Classical spins with compass and Kitaev terms on the square lattice, with J₁, K₁ and K₂

The infinite square lattice consists of the integer points (x, y), with metric R² = x² + y². Each site has a classical unit vector S in three dimensions, and each pair of class 1 has the energy J₁ S·S′ + K₁(n·S)(n·S′) and each pair of class 2 has the energy K₂ S_γS′_γ. For the separation (x, y) from S to S′, n is the shortest integer vector along (x, y, 0), and γ is the axis on which n vanishes.

class | R² | example | pairs per site
1 | 1 | (0,0) to (1,0) | 2
2 | 2 | (0,0) to (1,1) | 2

Bound the ground-state energy per site, E₀, for (J₁, K₁, K₂) = (−1, 1, 2), (2, 2, 3), (2, −2, 1) and (5, −4, −1).

Lower bounds given as decimals are rounded down. Gaps come from the printed bounds.

The Luttinger–Tisza method relaxes |S| = 1 on every site to ⟨|S|²⟩ = 1 on average. The energy is then a quadratic form in Fourier modes, so E₀ ≥ min λ(k), where λ is the lowest eigenvalue of Λ = ½ Σ M e^(ik·r), summed over the separations r, with M the matrix of a bond S·MS′. Here k·r = ux + vy. The nonzero upper entries are
Λ(x,x) = J₁(cos u + cos v) + K₁ cos u
Λ(y,y) = J₁(cos u + cos v) + K₁ cos v
Λ(z,z) = J₁(cos u + cos v) + 2K₂ cos u cos v

Symmetric points of the zone, with some exact eigenvalues, are:
k₁ = (0°, 0°): 2J₁ + K₁ (×2), 2J₁ + 2K₂
k₂ = (180°, 0°): −2K₂, −K₁, K₁
k₃ = (180°, 180°): −2J₁ − K₁ (×2), 2K₂ − 2J₁

For (−1, 1, 2), the largest singular value of M is 1 in class 1 and 2 in class 2, so term by term E₀ ≥ −2·1 − 2·2 = −6.
In floating point, λ = −1, −4, 1 at the symmetric points. The least found is −4, at k₂. A grid of N steps along each reciprocal period misses at most B(2π/N)²/8, where B sums bounds on Λ's second derivatives in those phases. With B = 10, the grids N = 8, 64, 8192 (refined only where needed, in interval arithmetic) each have the least λ = −4, and so prove E₀ ≥ −4.78, −4.013, −4.0001.
Collinear spins with periods (1,0), (0,2), pointing along [0,0,1] at (0,0); [0,0,−1] at (0,1), have energies per site, coupling by coupling, of (0, 0, −4) and E = −4. So −4.0001 ≤ E₀ ≤ −4. Relative to the size of the upper bound, the gaps were 50% (terms) and 0.0025% (Luttinger–Tisza, all from the grid and rounding).

For (2, 2, 3), the largest singular value of M is 4 in class 1 and 3 in class 2, so term by term E₀ ≥ −2·4 − 2·3 = −14.
Here λ = 6, −6, −6 at the symmetric points. The least found is −6, at k₂ and k₃. With B = 16, the grids N = 8, 64, 8192 each have the least λ = −6, and so prove E₀ ≥ −7.3, −6.020, −6.0001.
Collinear spins with periods (1,1), (1,−1), pointing along [−1,0,0] at (0,0); [1,0,0] at (1,0), have energies (−4, −2, 0) and E = −6. So −6.0001 ≤ E₀ ≤ −6. The gaps were 133% (terms) and 0.0017% (Luttinger–Tisza, all from the grid and rounding).

For (2, −2, 1), the largest singular value of M is 2 in class 1 and 1 in class 2, so term by term E₀ ≥ −2·2 − 2·1 = −6.
Here λ = 2, −2, −2 at the symmetric points. The least found is −2, at k₂ and k₃. With B = 8, the grids N = 8, 64, 8192 each have the least λ = −2, and so prove E₀ ≥ −2.62, −2.0097, −2.0001, in 5 s.
Collinear spins with periods (1,1), (1,−1), pointing along [0,−1,0] at (0,0); [0,1,0] at (1,0), have energies (−4, 2, 0) and E = −2. So −2.0001 ≤ E₀ ≤ −2. The gaps were 200% (terms) and 0.0050% (Luttinger–Tisza, all from the grid and rounding).

For (5, −4, −1), the largest singular value of M is 5 in class 1 and 1 in class 2, so term by term E₀ ≥ −2·5 − 2·1 = −12.
Here λ = 6, −4, −12 at the symmetric points. The least found is −12, at k₃.
Collinear spins with periods (1,1), (1,−1), pointing along [0,0,−1] at (0,0); [0,0,1] at (1,0), have energies (−10, 0, −2) and E = −12. So E₀ = −12.